A particle in a polyiamond of 40 triangles

·· ·· ▲A ▼B ▲C ▼D ▲E ▼F ▲G ··
·· ▲H ▼I ▲J ▼K ▲L ▼M ▲N ▼O ··
▲P ▼Q ▲R ▼S ▲T ▼U ▲V ▼W ▲X ▼Y
▼Z ▲a ▼b ▲c ▼d ▲e ▼f ▲g ▼h ··
·· ·· ▲i ▼j ▲k ▼l ▲m ▼n ·· ··

These equilateral triangles of side 1 are joined along their common edges. Bound the lowest eigenvalue λ₁ of the continuum −∇² with hard walls. How fast do the bounds converge?

Bounds are rounded outwards (lower ones down, upper ones up), and the tabulated levels μ are rounded down. Gaps and errors come from the printed numbers.

The area is 10√3, so Faber–Krahn gives λ₁ ≥ 1.048. Along the three lattice directions, chord lengths ℓ are at most (5, 5, 5) in T, U, V, d, e and f; (5, 5, 4) in L, S, W and c; (5, 4, 4) in A, B, C, E, I, J, K, M, N, Q, R and b. Each chord costs at least π²/ℓ², |∇ψ|² is 2/3 of the three squared derivatives' sum, and no triangle, listed or not, has a smaller Σ1/ℓ² than the first, so λ₁ ≥ (2π²/3)(1/25 + 1/25 + 1/25) ≥ 0.7895.

Crouzeix–Raviart functions are linear on each triangle and match only at edge midpoints. Their lowest level μ obeys μu = 16u − 4s, where s sums u over the other edges of an edge's two triangles. By Collatz–Wielandt, the largest s/u for any positive u on the 51 inner edges bounds μ from below:

edge | u | s | s/u ≤
AB | 14 | 26 + 26 = 52 | 3.715
AI | 26 | 14 + 28 + 52 = 94 | 3.616
BC | 26 | 14 + 28 + 52 = 94 | 3.616
CD | 28 | 26 + 52 + 26 = 104 | 3.715
CK | 52 | 26 + 28 + 67 + 73 = 194 | 3.731
DE | 26 | 28 + 22 + 46 = 96 | 3.693
EF | 22 | 26 + 46 + 9 = 81 | 3.682
EM | 46 | 26 + 22 + 69 + 54 = 171 | 3.718
FG | 9 | 22 + 11 = 33 | 3.667
GO | 11 | 9 + 32 = 41 | 3.728
HI | 28 | 26 + 26 + 52 = 104 | 3.715
HQ | 26 | 28 + 22 + 46 = 96 | 3.693
IJ | 52 | 26 + 28 + 67 + 73 = 194 | 3.731
JK | 67 | 52 + 52 + 73 + 73 = 250 | 3.732
JS | 73 | 52 + 67 + 69 + 85 = 273 | 3.740
KL | 73 | 52 + 67 + 69 + 85 = 273 | 3.740
LM | 69 | 46 + 73 + 85 + 54 = 258 | 3.740
LU | 85 | 73 + 69 + 91 + 85 = 318 | 3.742
MN | 54 | 46 + 69 + 32 + 54 = 201 | 3.723
NO | 32 | 11 + 54 + 54 = 119 | 3.719
NW | 54 | 54 + 32 + 69 + 45 = 200 | 3.704
PQ | 22 | 26 + 9 + 46 = 81 | 3.682
PZ | 9 | 22 + 11 = 33 | 3.667
QR | 46 | 26 + 22 + 69 + 54 = 171 | 3.718
RS | 69 | 73 + 46 + 54 + 85 = 258 | 3.740
Rb | 54 | 46 + 69 + 32 + 54 = 201 | 3.723
ST | 85 | 73 + 69 + 91 + 85 = 318 | 3.742
TU | 91 | 85 + 85 + 85 + 85 = 340 | 3.737
Td | 85 | 85 + 91 + 69 + 73 = 318 | 3.742
UV | 85 | 85 + 91 + 69 + 73 = 318 | 3.742
VW | 69 | 54 + 85 + 73 + 45 = 257 | 3.725
Vf | 73 | 85 + 69 + 67 + 52 = 273 | 3.740
WX | 45 | 54 + 69 + 19 + 25 = 167 | 3.712
XY | 19 | 45 + 25 = 70 | 3.685
Xh | 25 | 45 + 19 + 28 = 92 | 3.680
Za | 11 | 9 + 32 = 41 | 3.728
ab | 32 | 54 + 11 + 54 = 119 | 3.719
bc | 54 | 54 + 32 + 69 + 45 = 200 | 3.704
cd | 69 | 85 + 54 + 45 + 73 = 257 | 3.725
cj | 45 | 54 + 69 + 19 + 25 = 167 | 3.712
de | 73 | 85 + 69 + 67 + 52 = 273 | 3.740
ef | 67 | 73 + 73 + 52 + 52 = 250 | 3.732
el | 52 | 73 + 67 + 28 + 26 = 194 | 3.731
fg | 52 | 73 + 67 + 28 + 26 = 194 | 3.731
gh | 28 | 25 + 52 + 26 = 103 | 3.679
gn | 26 | 52 + 28 + 14 = 94 | 3.616
ij | 19 | 45 + 25 = 70 | 3.685
jk | 25 | 45 + 19 + 28 = 92 | 3.680
kl | 28 | 52 + 25 + 26 = 103 | 3.679
lm | 26 | 52 + 28 + 14 = 94 | 3.616
mn | 14 | 26 + 26 = 52 | 3.715

So μ ≥ 16 − 4×318/85 = 88/85, from LU, ST, Td and UV. Liu's bound 1/λ₁ ≤ 1/μ + (0.1893h)² allows for what such functions miss on triangles of side h. With h = 1 it gives λ₁ ≥ 0.9982. From above, take a continuous piecewise linear ψ with these values on the lattice with h = 1/2, where dots lie on the wall:

             ·   ·   ·   ·   ·   ·   ·
           ·   4   5   6   5   4   2   ·
         ·   5   9  11  11   9   6   2   ·
       ·   6  11  14  16  14  10   5   ·
     ·   5  11  16  18  18  15   9   ·   ·   ·
   ·   4   9  14  18  19  17  13   7   2   ·
 ·   2   6  10  15  17  17  15  10   4   ·
   ·   2   5   9  13  15  14  10   5   ·
     ·   ·   ·   7  10  10   8   5   ·
           ·   2   4   5   5   3   ·
         ·   ·   ·   ·   ·   ·   ·

With Σψ² = 6892 and Σψψ′ = 19141 over neighbouring pairs, λ₁ ≤ 32(20676 − 19141)/(20676 + 19141) ≤ 1.234. On finer meshes, the same two methods give:

h | edges | μ | lower | upper | gap/upper | time
1/2 | 222 | 1.138139 | 1.12665 | 1.22270 | 7.9% | 20 ms
1/4 | 924 | 1.158248 | 1.15525 | 1.19005 | 2.9% | 40 ms
1/8 | 3768 | 1.166404 | 1.16564 | 1.17897 | 1.1% | 90 ms
1/16 | 15216 | 1.169761 | 1.169569 | 1.174909 | 0.45% | 1.1 s (also bounding λ₂ to λ₅)

Given λ₂ ≥ 2.9 from the last mesh, Lehmann–Goerisch with 2153 quartic functions narrows this to 1.172210 ≤ λ₁ ≤ 1.172231.

Against λ₁ ≈ 1.172221, halving h divides the lower bound's error by 2.69, 2.58 and 2.48 in turn, and the upper bound's by 2.83, 2.64 and 2.51. The widest corners are 300°, where ψ grows as r^(3/5), so the factor should tend to 2^(6/5) = 2.30 rather than 4.